CO¹³⁺ at a bond length of 0.8: finding a lower bound with a short, complete proof

An electron moves around two fixed nuclei on the z axis: A, of charge 8, at z = −0.4, and B, of charge 6, at z = 0.4. Its distances are a from A and b from B. E is the ground-state energy. In atomic units, without the constant Coulomb energy between A and B,
  H = −∇²/2 + V, with V = −8/a − 6/b.
A large variational calculation gives a computed E, which guides the searches but is not used in the proofs. The task is to prove a lower bound without a basis set, and to find an upper bound.

Use the prolate spheroidal coordinates λ = 5(a + b)/4 and μ = 5(a − b)/4, and let p = λ² − μ², so that λ ≥ 1, −1 ≤ μ ≤ 1 and V = 5μ/p − 35λ/p. The lowest state is unique and has no nodes, so it is a function of λ and μ. With Δ = ∇²,
  |∇λ|² = 25(λ² − 1)/(4p), |∇μ|² = 25(1 − μ²)/(4p), ∇λ·∇μ = 0, Δλ = 25λ/(2p), Δμ = −25μ/(2p).

The local energy of φ = exp(−S) is
  W = Hφ/φ = V + ΔS/2 − |∇S|²/2.
For any state ψ of this form, integration by parts gives ⟨ψ|H − W|ψ⟩ = ∫|∇ψ − ψ∇φ/φ|²/2 ≥ 0, so E ≥ inf W (Barta's inequality). Here S must be finite inside the region. It may have cusps, but no kink across a surface, which would add a delta function to W. To be checked by hand, the proof must be short, so allow at most 15 terms in the numerator of W minus a constant, as one fraction in λ and μ. Limits are for ε → 0⁺. Proved bounds are rounded outwards, the window comes from the printed bounds, and its percentage is rounded up.

A beam search adds simple terms to S one at a time, within that limit, with constants sized from the variational calculation. At each step it keeps up to three forms of S, judged by their gap to the computed E and the length of the numerator, and in all it tries about 19. The steps below retrace the winning form, and show in hindsight that all but the last fall short of the final bound. Each new term is compared with others that are picked afterwards, from those that do clearly worse, or from the best few of those that are too long for the search.

Start with S = αλ + βμ, for which
  W = −25α²(λ² − 1)/(8p) − 25β²(1 − μ²)/(8p) + 5(5α − 28)λ/(4p) + 5(4 − 5β)μ/(4p).
A search over simple configurations finds a few that bound inf W from above.
  At λ = 1 + ε, μ = −1 (at A), εW tends to C₁ = 25α/8 + 25β/8 − 20, which must not be negative.
  At λ = 1.2, μ = 1 (on the axis, 0.080 from B), W is W₁ = −25α²/8 + 375α/22 − 625β/44 − 925/11.
So inf W ≤ W₁ + 50C₁/11 = −25α²/8 + 125α/4 − 175 = −775/8 − 25(α − 5)²/8. Whatever the coefficients, that is at most −96.

Some candidates for a term γf, with all the coefficients optimized (computed):
  f | terms in the numerator | best γ | inf W
  λμ² | 11 | −1.5 | −55.6
  λ/(3 + λ) | 17 | no gain (meaning under about 1% of what is left to gain)
  μ²/(1 + μ²) | 21 | −3.9 | −47.2
  ln(1 + μ²) | 13 | −2.3 | −40.6
  μ⁶ | 11 | −0.44 | −51.2
  μ⁴/λ² | 15 | −0.84 | −52.3
The winning form has f = ln(1 + μ²), for which Δf = (50(1 − 3μ²)/(1 + μ²) + 100(μ⁴ − μ²)/(1 + μ²)²)/(4p), so that S = αλ + βμ + γ ln(1 + μ²).
The optimum has α ≈ 3.32, β ≈ 0.800 and γ ≈ −2.30. To leave room to round the coefficients, aim for E ≥ −40.8.

Round the coefficients to fractions one at a time, optimizing the rest again. Repeat with larger denominators, and keep the shortest proof found. With S = 10λ/3 + 23μ/30 − 7 ln(1 + μ²)/3,
  p(V + 40.8) = 204λ²/5 − 35λ + 5μ − 204μ²/5
  pΔS/2 = 125λ/6 − 115μ/24 − 175(1 − μ²)/(12(1 + μ²)) + 175μ²/(6(1 + μ²)) + 175μ²(1 − μ²)/(6(1 + μ²)²)
  p|∇S|²/2 = 625(λ² − 1)/18 + 25(1 − μ²)(23/30 − 14μ/(3(1 + μ²)))²/8
The variables separate, as p(W + 40.8) = F + G with
  F = 625/18 − 85λ/6 + 547λ²/90
  G = 5μ/24 − 204μ²/5 − 175(1 − μ²)/(12(1 + μ²)) + 175μ²/(6(1 + μ²)) + 175μ²(1 − μ²)/(6(1 + μ²)²) − 25(1 − μ²)(23/30 − 14μ/(3(1 + μ²)))²/8
Numerically, F is lowest near λ = 1.17, at 26.467, and G near μ = −1.00, at −26.425. As p > 0, it is enough to prove F ≥ 26.45 and G ≥ −26.45.
Clearing the denominators of F,
  N = 180(F − 26.45) = 1489 − 2550λ + 1094λ²
Put λ = 1 + w, with w ≥ 0. Then
  N = 33 − 362w + 1094w²
Rounding each coefficient down gives N ≥ Q, where
  Q = 33 − 362w + 1090w²
    Its terms come closest to cancelling near w = 0.17, so try simple squares, including some that are small there, and choose among them by linear programming:
    = 121(1 − 6w)²/4 + 11/4 + w + w²
Clearing the denominators of G,
  M = 1440(1 + μ²)²(26.45 + G) = 14443 + 32500μ + 779μ² + 600μ³ + 42229μ⁴ − 31900μ⁵ − 56107μ⁶
Put μ = 1 − 2v, with 0 ≤ v ≤ 1. Then
  M = 2544 + 582736v − 3618608v² + 10172992v³ − 15342016v⁴ + 11793344v⁵ − 3590848v⁶
    = 17192v(1 − v)²(2 − 5v + 3v²)² + 37100v³(1 − v²)(4 − 5v)² + 4290v³(1 − v²)(2 − 3v)² + 282066v³(1 − v)⁴ + 16(1 − v)⁶(159 + 33077v) + 14v³ + 16v⁴ + 30v⁵ + 84v⁷
In the final forms, every term is a product of squares and of factors that are nonnegative in the allowed ranges, so W ≥ −40.8 everywhere, and E ≥ −40.8.

For an upper bound, try ψ = P exp(−S), with S = αλ and P a polynomial. With the parameters optimized (computed), a constant polynomial gives −28.48. Add up to three more terms, one at a time, for as long as each closes at least 5% of the gap to the computed E and leaves the working short.
For the first of them, 10 candidates are tried. The best, and a few of those that do clearly worse, would give:
  λ²: −28.48
  μ: −32.43
  λ: −28.48
  μ²: −33.63
  λμ: −32.25
Keep μ².
The other nine are tried for the next term, and are listed in the same way:
  λ: −33.63
  λ²: −33.63
  λμ²: −33.63
  μ³: −38.39
  μ: −37.13
Keep μ³.
The other eight are tried for the next term, and are listed in the same way:
  μ⁴: −38.98
  λ: −38.39
  λμ²: −38.39
  λ²: −38.39
Keep μ⁴.

Take S = 10λ/3 and P = 1 + 3μ² − 7μ³ + 4μ⁴. By the variational principle E ≤ ⟨WP² + |∇P|²/2⟩/⟨P²⟩, where ⟨X⟩ is the mean of X with weight exp(−2S). Here
  W = V + ΔS/2 − |∇S|²/2 = 5(125 − 51λ + 18μ − 125λ²)/(18p)
  P² = 1 + 6μ² − 14μ³ + 17μ⁴ − 42μ⁵ + 73μ⁶ − 56μ⁷ + 16μ⁸
  |∇P|²/2 = 25(36μ² − 252μ³ + 597μ⁴ − 420μ⁵ − 377μ⁶ + 672μ⁷ − 256μ⁸)/(8p)
The volume element is proportional to λ² − μ², with μ from −1 to 1 and λ from 1 to ∞. Every integrand is then a polynomial times exp(−kλ), and the integrals Aₙ of λⁿ exp(−kλ) obey Aₙ = A₀ + nAₙ₋₁/k.
With the exact means, ⟨P²⟩ ≈ 11.365 and ⟨WP² + |∇P|²/2⟩ ≈ −442.53, which proves E ≤ −38.93.

Together, −40.8 ≤ E ≤ −38.93, a window of 1.87. The continuum starts at 0, so the state is bound, and the window is at most 4.9% of its binding energy.